Entropy of the three-species Widom–Rowlinson gas on the honeycomb lattice with third neighbours

The infinite honeycomb lattice with third neighbours has sites A and B in each cell (x,y). The bonds are A–B, A–B(−1,0), A–B(0,−1), A–B(−1,−1), A–B(−1,1), A–B(1,−1) and their translates, where a bare letter means cell 0. Each site is empty (0, with n = 0) or holds a particle a, b or c (n = 1). cᵢⱼ is 1 for two particles of different species and otherwise 0. The Boltzmann weight has a factor (1 − cᵢⱼ) for each bond. Z sums these weights on a box of N sites with free boundaries. Bound p = lim (ln Z)/N, the entropy per site.

Bounds are rounded outwards (lower ones down, upper ones up). Gaps and percentages come from the printed numbers, unless stated otherwise.

Give the states 0, a, b, c independent probabilities (1, 0, 0, 0) on A; (1/4, 1/4, 1/4, 1/4) on B, which breaks no exclusion. No state has an entropy above p, so p ≥ 0.6931.

Order the sites by y, then x, then letter, and write the weight as a product of one factor W per site, which depends on that site and on a few earlier ones, its shield. Summing over the last site turns its W into a number R(shield), and so on backwards, so each site multiplies Z by between min R and max R. Moving a positive factor from some sites in one W to their translates in another leaves p unchanged, and can make R more even. Each site is numbered 0, and its shield 1, 2, … is the first k of its list, but always includes those before the semicolon, with which it interacts.
A: B(−1,0), B(1,−1), B(0,−1), B(−1,−1); A(1,−1), B(−2,0), B(2,−1), A(2,−1), A(−1,0)
B: A, A(1,−1); B(−1,0), B(2,−1), B(1,−1), B(0,−1), B(−2,0), A(2,−1), A(3,−1)
Shield states are listed up to permuting the species. States that break an exclusion within the shield cannot occur, and are left out.

With nothing moved, only the sites that interact with site 0 matter.
A: W = (1 − c₀₁)(1 − c₀₂)(1 − c₀₃)(1 − c₀₄), so R(0000) = 4, R(000a) = R(00a0) = R(00aa) = R(0a00) = R(0a0a) = R(0aa0) = R(0aaa) = R(a000) = R(a00a) = R(a0a0) = R(a0aa) = R(aa00) = R(aa0a) = R(aaa0) = R(aaaa) = 2, and otherwise R = 1.
B: W = (1 − c₀₁)(1 − c₀₂), so R(00) = 4, R(0a) = R(a0) = R(aa) = 2, R(ab) = 1.
Hence 1 × 1 ≤ e^(2p) ≤ 4 × 4, and 0.000 ≤ p ≤ 1.387.

At k = 2, move factors from 1 of A to 0 of B; 2 of A to 0 of B; 4 of A to 0 of B; 1 of B to 0 of A and 2 of B to 0 of A.
A: W = (1 − c₀₁)(1 − c₀₂)(1 − c₀₃)(1 − c₀₄) · (6/5)^(n₁ + n₂ + n₄) · (3/5)^(2n₀). The 51 sums run from R(00ab) = 1.200 to R(aa0a) = 1.728 + 0.622 = 2.350.
B: W = (1 − c₀₁)(1 − c₀₂) · (5/6)^(3n₀) · (5/3)^(n₁ + n₂), so R(00) = 1 + 3×0.5787 ≈ 2.736, R(0a) = R(a0) = 1.6667 + 0.9645 ≈ 2.631, R(aa) = 2.7778 + 1.6075 ≈ 4.385, R(ab) = 2.778.
Hence, rounding outwards, 1.200 × 2.631 ≤ e^(2p) ≤ 2.351 × 4.386, and 0.574 ≤ p ≤ 1.167.

At k = 5, move factors from 1 of B to 0 of A; 2 of B to 0 of A and 1,2 of B to 0,5 of A.
A: With the exclusion already obeyed on 2–5 and 3–5, W = (1 − c₀₁)(1 − c₀₂)(1 − c₀₃)(1 − c₀₄) · (1/2)^(c₀₅ + 2n₀ − n₀n₅). The 91 sums run from R(00ab0) = 1 to R(0000a) = 1 + 1/2 + 2×1/4 = 2.
B: With the exclusion already obeyed on 1–3, 1–5 and 2–5, W = (1 − c₀₁)(1 − c₀₂) · 2^(c₁₂ + n₁ − n₁n₂ + n₂), and R = 4 always.
Hence 1 × 4 ≤ e^(2p) ≤ 2 × 4, and 0.693 ≤ p ≤ 1.040.

Next, arbitrary moved factors are optimized for each side separately, the lower one by a local search. The upper bound is then the Markov entropy decomposition, which replaces the entropy per site by that of a site given its shield. Gaps are relative to Δ ≈ 0.750, the midpoint of the best bounds.
k | shield states | p ≥ | p ≤ | gap/Δ | time
2 | 56 | 0.693 | 1.006 | 42% | 0.1 s
3 | 62 | 0.711 | 0.915 | 27% | 0.1 s
4 | 86 | 0.711 | 0.914 | 27% | 0.2 s
5 | 158 | 0.715 | 0.813 | 13% | 0.3 s
6 | 478 | 0.726 | 0.800 | 9.9% | 0.5 s
7 | 1,782 | 0.728 | 0.780 | 6.9% | 3 s
8 | 3,366 | 0.728 | 0.779 | 6.8% | 10 s
9 | 5,654 | 0.728 | 0.772 | 5.9% | 34 s

Adding A(1,−1) for A and B(1,−1) for B at k = 5 divides the gap by 2.1, while adding B(2,−1) for B at k = 4 removes 0.49% of it. The table's lower bounds first beat the product state's at k = 3. The Bethe approximation, 0.7259, lies 0.28% of Δ below the best lower bound. At k = 6, the upper bound is 1.387 with nothing moved, 1.006 with one-site factors, 0.838 with pairs, 0.805 with triples and 0.800 with four-site factors, as with all factors. Leaving one site that doesn't interact with site 0 out of a k = 6 shield raises the unrounded upper bound by these shares of Δ: for A, A(1,−1) 6.4%, B(−2,0) 1.0%; for B, B(−1,0) 7.3%, B(2,−1) 1.3%, B(1,−1) 7.0%, B(0,−1) 1.4%.

The local distribution that attains the k = 9 upper bound has, uncertified, ⟨nᵢ⟩ = 0.397, against 0.375 in the product state. With an added weight w^(nᵢ) for each site, w = 2/3 gives p ≤ 0.625 and w = 3/2 gives p ≤ 0.953. As p is convex in ln w, with slope ⟨nᵢ⟩, chords to p ≥ 0.728 prove 0.25 ≤ ⟨nᵢ⟩ ≤ 0.56, averaged over sites.